Concavity in a coupling for the quantum dimer model on a graph of eight sites and 16 bonds

The bonds ⟨ij⟩ are 1–2, 1–3, 1–4, 2–3, 2–5, 2–6, 2–7, 3–4, 3–6, 3–8, 4–5, 4–7, 4–8, 5–7, 6–7, 7–8. The states are the coverings of all sites by disjoint bonds. Each way of re-pairing two dimers has amplitude −t, and adds v to the energy of the covering that allows it. Bound the lowest eigenvalue E(v) over the whole range given, and at its midpoint the ground-state mean O of dH/dv, which is the number of possible re-pairings.
  (a) t = 1; −3 ≤ v ≤ 3
  (b) t = 3; 2 ≤ v ≤ 8
  (c) t = 3; −7 ≤ v ≤ −1
  (d) t = 1; −5 ≤ v ≤ −1

Bounds are rounded outwards (lower ones down, upper ones up). Percentages come from the rounded numbers as printed.

(a) No off-diagonal element is positive, so by Perron–Frobenius some ground state is nonnegative and has every symmetry. Up to the site permutations (1 6 5 8)(2 7 4 3) and (1 5)(3 7), the amplitudes (with their weights) are ψ₁ on [1–2 3–6 4–5 7–8] (2), ψ₂ on [1–2 3–6 4–8 5–7] (4), ψ₃ on [1–2 3–8 4–5 6–7] (2), ψ₄ on [1–3 2–6 4–8 5–7] (1). The weight w counts the configurations that share an amplitude. H is symmetric for the squared norm Σ wψ², and ⟨H⟩ = Σ wψ(Hψ)/Σ wψ². On the amplitudes, H acts as
  (Hψ)₁ = 4vψ₁ − 2ψ₂ − 2ψ₃
  (Hψ)₂ = −ψ₁ + 2vψ₂ − ψ₄
  (Hψ)₃ = −2ψ₁ + 2vψ₃
  (Hψ)₄ = −4ψ₂ + 4vψ₄

For any positive ψ, the lowest level is a weighted average of the entry-by-entry ratios Hψ/ψ, as the overlap of ψ with that nonnegative ground state shows. So the least ratio is a lower bound (Barta). Barta's bound at the two ends:
  at v = −3, ψ = (32, 9, 9, 32) gives Hψ = (−420, −118, −118, −420) and E ≥ −105/8 ≥ −13.13
  at v = 3, ψ = (9, 16, 16, 9) gives Hψ = (44, 78, 78, 44) and E ≥ 39/8 ≥ 4.87
A minimum of linear functions is concave, so in between E lies above the chord through these bounds: E ≥ −4.13 + 3v.

The trial state (7, 5, 5, 7) gives
  E ≤ [−280 − 280 − 140 − 140 + (392 + 200 + 100 + 196)v]/(98 + 100 + 50 + 49) = (−840 + 888v)/297,
so −4.130 ≤ E(0) ≤ −2.82. The midpoint's ground state is a trial state at both ends, so E(midpoint ± s) ≤ E(midpoint) ± sO. Thus (4.87 + 2.82)/3 ≤ O ≤ (−2.82 + 13.13)/3, or 2.563 ≤ O ≤ 3.437. Numerically (uncertified) E(0) ≈ −2.828 and O ≈ 3.000, so the range is 29% of |O|.

(b) Now
  (Hψ)₁ = 4vψ₁ − 6ψ₂ − 6ψ₃
  (Hψ)₂ = −3ψ₁ + 2vψ₂ − 3ψ₄
  (Hψ)₃ = −6ψ₁ + 2vψ₃
  (Hψ)₄ = −12ψ₂ + 4vψ₄

Barta's bound at the two ends:
  at v = 2, ψ = (28, 25, 25, 28) gives Hψ = (−76, −68, −68, −76) and E ≥ −2.72
  at v = 8, ψ = (11, 18, 18, 11) gives Hψ = (136, 222, 222, 136) and E ≥ 37/3 ≥ 12.33
The chord gives E ≥ −7.736 + 2.508v, with its left end kept and its slope rounded down.

The trial state (4, 5, 5, 4) gives
  E ≤ [−480 − 480 − 240 − 240 + (128 + 200 + 100 + 64)v]/(32 + 100 + 50 + 16) = (−1440 + 492v)/198,
so 4.804 ≤ E(5) ≤ 5.16. The ends then give (12.33 − 5.16)/3 ≤ O ≤ (5.16 + 2.72)/3, or 2.390 ≤ O ≤ 2.627. Numerically E(5) ≈ 5.151 and O ≈ 2.492, so the range is 9.5% of |O|.

(c) Now
  (Hψ)₁ = 4vψ₁ − 6ψ₂ − 6ψ₃
  (Hψ)₂ = −3ψ₁ + 2vψ₂ − 3ψ₄
  (Hψ)₃ = −6ψ₁ + 2vψ₃
  (Hψ)₄ = −12ψ₂ + 4vψ₄

Barta's bound at the two ends:
  at v = −7, ψ = (3, 1, 1, 3) gives Hψ = (−96, −32, −32, −96) and E ≥ −32
  at v = −1, ψ = (35, 22, 22, 35) gives Hψ = (−404, −254, −254, −404) and E ≥ −127/11 ≥ −11.55
The chord gives E ≥ −8.144 + 3.408v, with its left end kept and its slope rounded down.

The trial state (9, 4, 4, 9) gives
  E ≤ [−864 − 864 − 432 − 432 + (648 + 128 + 64 + 324)v]/(162 + 64 + 32 + 81) = (−2592 + 1164v)/339,
so −21.776 ≤ E(−4) ≤ −21.38. The ends then give (−11.55 + 21.38)/3 ≤ O ≤ (−21.38 + 32)/3, or 3.276 ≤ O ≤ 3.540. Numerically E(−4) ≈ −21.381 and O ≈ 3.426, so the range is 7.7% of |O|.

(d) Now
  (Hψ)₁ = 4vψ₁ − 2ψ₂ − 2ψ₃
  (Hψ)₂ = −ψ₁ + 2vψ₂ − ψ₄
  (Hψ)₃ = −2ψ₁ + 2vψ₃
  (Hψ)₄ = −4ψ₂ + 4vψ₄

Barta's bound at the two ends:
  at v = −5, ψ = (59, 11, 11, 59) gives Hψ = (−1224, −228, −228, −1224) and E ≥ −1224/59 ≥ −20.75
  at v = −1, ψ = (2, 1, 1, 2) gives Hψ = (−12, −6, −6, −12) and E ≥ −6
The chord gives E ≥ −2.3125 + 3.6875v.

The trial state (7, 2, 2, 7) gives
  E ≤ [−112 − 112 − 56 − 56 + (392 + 32 + 16 + 196)v]/(98 + 16 + 8 + 49) = (−336 + 636v)/171,
so −13.375 ≤ E(−3) ≤ −13.12. The ends then give (−6 + 13.12)/2 ≤ O ≤ (−13.12 + 20.75)/2, or 3.560 ≤ O ≤ 3.815. Numerically E(−3) ≈ −13.123 and O ≈ 3.728, so the range is 6.8% of |O|.